Seven quantum particles joined as a network of 8 bonds: bounds from springs

Seven distinguishable particles of mass 1, except that number 7 has mass 4, move in the two-dimensional continuum at zero total momentum. They are bonded along 12, 13, 16, 23, 25, 27, 34, 45, and H = Σpᵢ²/2mᵢ + Σ_bonds v(r), with ħ = 1. Bound the ground-state energy E for v = −1/r and v = r^(3/2).

Bounds are rounded outwards (lower ones down, upper ones up), and the constants in their formulas in the safe direction. Percentages come from the printed numbers.

If the kinetic energy is at least Σap², with each p conjugate to its bond, then E is at least the sum of the lowest levels e(a) of ap² + v. The naive split divides each particle's 1/2m equally among its bonds. Any springs kr²/2 on the bonds give a split that wastes nothing: if their ground state has ⟨r²⟩ = D on a bond, then a = kD²/2 and p = Σₗ⟨rₗ·r⟩pₗ/⟨r²⟩ (optimized Hall–Post). In the tables D, a and e are rounded down in turn, and sums count each bond of a row. For k = 1 the normal modes' z = ω² solve 4z⁶ − 61z⁵ + 350z⁴ − 941z³ + 1202z² − 645z + 110 = 0, and are 0.315, 0.716, 2.11, 2.56, 4.37, 5.18, so Σω = ΣD ≈ 8.83.
bonds | naive a | D | a
12 | 1/6 + 1/8 = 7/24 | 1.034518 | 0.535113
13 | 1/6 + 1/6 = 1/3 | 1.071117 | 0.573645
16 | 1/6 + 1/2 = 2/3 | 1.323105 | 0.875303
23 | 1/8 + 1/6 = 7/24 | 0.996706 | 0.496711
25 | 1/8 + 1/4 = 3/8 | 1.125923 | 0.633851
27 | 1/8 + 1/8 = 1/4 | 0.921909 | 0.424958
34 | 1/6 + 1/4 = 5/12 | 1.158770 | 0.671373
45 | 1/4 + 1/4 = 1/2 | 1.193342 | 0.712032

For v = −1/r, scaling gives e(a) = −1/a. The best springs obey k ∝ 1/D^(3/2), solved by iteration (0.06 s) and rounded.
bond | naive e | e at k = 1 | tuned k | D | a | e
12 | −3.429 | −1.869 | 0.59 | 1.3719 | 0.5552 | −1.802
13 | −3.000 | −1.744 | 0.53 | 1.4730 | 0.5749 | −1.740
16 | −1.500 | −1.143 | 0.2 | 2.8398 | 0.8064 | −1.241
23 | −3.429 | −2.014 | 0.64 | 1.3004 | 0.5411 | −1.849
25 | −2.667 | −1.578 | 0.44 | 1.6717 | 0.6148 | −1.627
27 | −4.000 | −2.354 | 1 | 0.9671 | 0.4676 | −2.139
34 | −2.400 | −1.490 | 0.39 | 1.8120 | 0.6402 | −1.563
45 | −2.000 | −1.405 | 0.35 | 1.9484 | 0.6643 | −1.506
Summing over bonds gives E ≥ −22.425 (naive), −13.597 (k = 1) and −13.467 (tuned k). Parabolas α + 1.22 kr²/2 that touch v lie above it, so envelope theory gives Σα + Σω ≤ −10.082 + 6.082 × √1.22, and E ≤ −3.364. A Gaussian with variances sD has ⟨H⟩ ≤ 1.5205/s − 8.0181/√s, so E ≤ −10.570 at s = 0.144. Write it as exp(−ρ²/4s). Any function of this hyperradius ρ sees at most −0.50684∇² − 25.996/ρ in 12 dimensions, the operator that reproduces those terms, so E ≤ −11.019.
Thus −13.467 ≤ E ≤ −11.019. Relative to the best upper bound, the three splits fall short by 104%, 23% and 22%, and the envelope misses by 69%. Tuning the springs closes 5% of the gap left at k = 1.

For v = r^(3/2), scaling gives e(a) ≥ 1.88446 a^(3/7). The best springs obey k ∝ 1/D^(1/4), solved by iteration (0.06 s) and rounded.
bond | naive e | e at k = 1 | tuned k | D | a | e
12 | 1.111 | 1.441472 | 0.97 | 1.052348 | 0.537106 | 1.443771
13 | 1.176 | 1.485074 | 0.96 | 1.092847 | 0.573270 | 1.484658
16 | 1.583 | 1.779908 | 0.9 | 1.391241 | 0.870998 | 1.776151
23 | 1.111 | 1.396193 | 0.98 | 1.012058 | 0.501888 | 1.402411
25 | 1.237 | 1.549973 | 0.95 | 1.154414 | 0.633019 | 1.549101
27 | 1.040 | 1.305890 | 1 | 0.924617 | 0.427458 | 1.309177
34 | 1.294 | 1.588651 | 0.94 | 1.193054 | 0.668987 | 1.586229
45 | 1.400 | 1.629192 | 0.93 | 1.233748 | 0.707792 | 1.625027
Summing over bonds gives E ≥ 9.952 (naive), 12.176353 (k = 1) and 12.176525 (tuned k). Parabolas α + 1.62 kr²/2 that touch v lie above it, so envelope theory gives Σα + Σω ≤ 1.841 + 8.605 × √1.62, and E ≤ 12.794. A Gaussian with variances sD has ⟨H⟩ ≤ 2.15101/s + 13.5505 s^(3/4), so E ≤ 12.1893 at s = 0.412. Functions of its hyperradius see at most −0.717004∇² + 2.13431 ρ^(3/2) in 12 dimensions, so E ≤ 12.1860.
Thus 12.176525 ≤ E ≤ 12.1860. Relative to the best upper bound, the three splits fall short by 18%, 0.079% and 0.078%, and the envelope misses by 5.0%. Tuning the springs closes 2% of the gap left at k = 1.